Sum-rule bounds on the π polarizability of formamidine

Formamidine, CH₄N₂, is the planar all-trans zigzag NH₂–CH–NH, numbered 1 to 3 in that order. Its chain bonds lie in the yz plane at ±30° to +y, with the even atoms towards +z, and all its angles are 120°, with the zigzag continued by the H on N3. It has N1–C2 = 1.36, C2–N3 = 1.27, N–H = 1.01 and C–H = 1.09 Å. Ĥ is the Coulomb Hamiltonian of 4 π electrons (20 more are frozen) in 3 orbitals: π₁² π₂² of Hartree–Fock (RHF) in cc-pVDZ, and the virtual π combination closest to the STO-3G space. Its rounded integrals define a finite-basis problem, not the continuum one. Energies are in Eh, with totals counted from E(RHF) = −149.088 Eh. The Fock levels are π₁ −0.517 (49% on N1), π₂ −0.346 (50% on N3) and π₃ 0.315 (58% on C2). Percentages are uncertified weights of orbitals on atoms and, below, of vectors in excitations i → a of the RHF determinant (only the largest are listed).

ψ is the lowest of 6 ¹A′ states (in Cs). An excited state n, at ω above it, has strength s = |⟨n|Y|ψ⟩|², where Y sums the electrons' coordinates. Bound α_yy = 2Σs/ω, and likewise α_zz, in atomic units, from the sums m_k = Σsωᵏ, which are expectation values in ψ, and a sharp floor under ω. Bounds are rounded outwards. Widths are taken from the printed bounds; other table entries, intermediate steps and diagnostics use unrounded values.

Y takes ψ into 5 excited ¹A′ states, as 96% π₂ → π₃. The lowest (90% π₂ → π₃) has ω ≥ Δ = 0.419. Both ψ and Δ come from an untimed diagonalization, and are then verified. The sums are m₀ = 2.25499, m₁ = 0.962641, m₂ = 0.417496 and m₃ = 0.187007. Putting every ω at Δ gives Unsöld's α_yy ≤ 2m₀/Δ = 4.5100/0.419 ≈ 10.8. The mean is a₁ = m₁/m₀ = 0.42689, so by convexity α_yy ≥ 4.5100/0.42689 ≈ 10.564. With the variance b₁² = m₂/m₀ − a₁² ≈ 0.00291, the worst case is a 2×2 matrix with elements a₁, b₁ and a* that has one level at Δ. That needs a* = 0.419 + 0.00291/(0.42689 − 0.419) ≈ 0.79, so α_yy ≤ 4.5100/(0.42689 − 0.00291/0.7871) ≈ 10.66. From m₃ the true element is a₂ ≈ 0.9134, and 4.5100/(0.42689 − 0.00291/0.9134) ≈ 10.64 is a lower bound again. In general the sums through m_2k fix k Lanczos steps, and α_yy = 2m₀/(a₁ − b₁²/(a₂ − b₂²/…)). As the derivatives of 1/ω alternate in sign, this is too low when cut off after a_k (Gauss), and too high when closed by the a* that puts a pole at Δ (Radau):
k | a_k | b_k | a* | α_yy ≥ | ≤ | width/middle
1 | 0.4269 | 0.05390 | 0.7871 | 10.564 | 10.657 | 0.88%
2 | 0.9134 | 0.2237 | 0.8153 | 10.6439 | 10.6498 | 0.055%
3 | 1.151 | 0.3316 | 0.7467 | 10.6479 | 10.6487 | 0.0075%

The 3 steps take 0.3 ms. At k = 2, Gauss puts the rounded strengths 2.228 at 0.421 and 0.027 at 0.919, and Radau 2.193 at 0.419, 0.053 at 0.641 and 0.009 at 1.096. The uncertified spectrum's main lines are 2.19 at 0.419 (90% π₂ → π₃) and 0.0363 at 0.556 (84% π₁ → π₃). Radau's pole at Δ gives 98% of its bound, and the real level 98% of α_yy. The upper side has 21% of the unrounded slack. The oscillator strengths sum to 2m₁ = 1.93, against 4 active electrons.

Z takes ψ into 5 excited ¹A′ states, as 87% π₁ → π₃ and 11% π₂ → π₃. The lowest (90% π₂ → π₃) has ω ≥ Δ = 0.419. Here m₀ = 0.5671, so α_zz ≤ 1.134/0.419 ≈ 2.71, and then:
k | a_k | b_k | a* | α_zz ≥ | ≤ | width/middle
1 | 0.5705 | 0.08195 | 0.4633 | 1.988 | 2.041 | 2.6%
2 | 0.9010 | 0.2895 | 0.6105 | 2.0145 | 2.0194 | 0.24%
3 | 1.122 | 0.3515 | 0.6607 | 2.01699 | 2.01754 | 0.027%

By each table's last row, the difference α_yy − α_zz lies in [8.63036, 8.63171], and its sign is settled at k = 1. At a frequency ν < 0.419, 2/ω becomes 1/(ω − ν) + 1/(ω + ν). At k = 3, the ν² coefficient of α_yy lies in [59.950, 59.992], and α_yy(ν) in:
ν | k = 1 | k = 2 | k = 3
0.13 | [11.64, 11.79] | [11.760, 11.773] | [11.7682, 11.7699]
0.25 | [16.07, 16.50] | [16.415, 16.467] | [16.445, 16.458]
0.38 | [50.8, 59.6] | [57.2, 59.3] | [58.21, 59.05]

Changing N1–C2 from 1.36 Å, with new orbitals:
N1–C2 | Δ | m₀ | a₁ | b₁ | α_yy at k = 1 | at k = 3
1.20 Å | 0.427 | 2.389 | 0.4337 | 0.0537 | [11.018, 11.105] | [11.0935, 11.0943]
1.50 Å | 0.415 | 2.065 | 0.4355 | 0.0629 | [9.48, 9.63] | [9.6065, 9.6081]
1.60 Å | 0.414 | 1.927 | 0.4455 | 0.0674 | [8.64, 8.82] | [8.7930, 8.7946]

So α_yy falls at each step from 1.20 Å to 1.60 Å.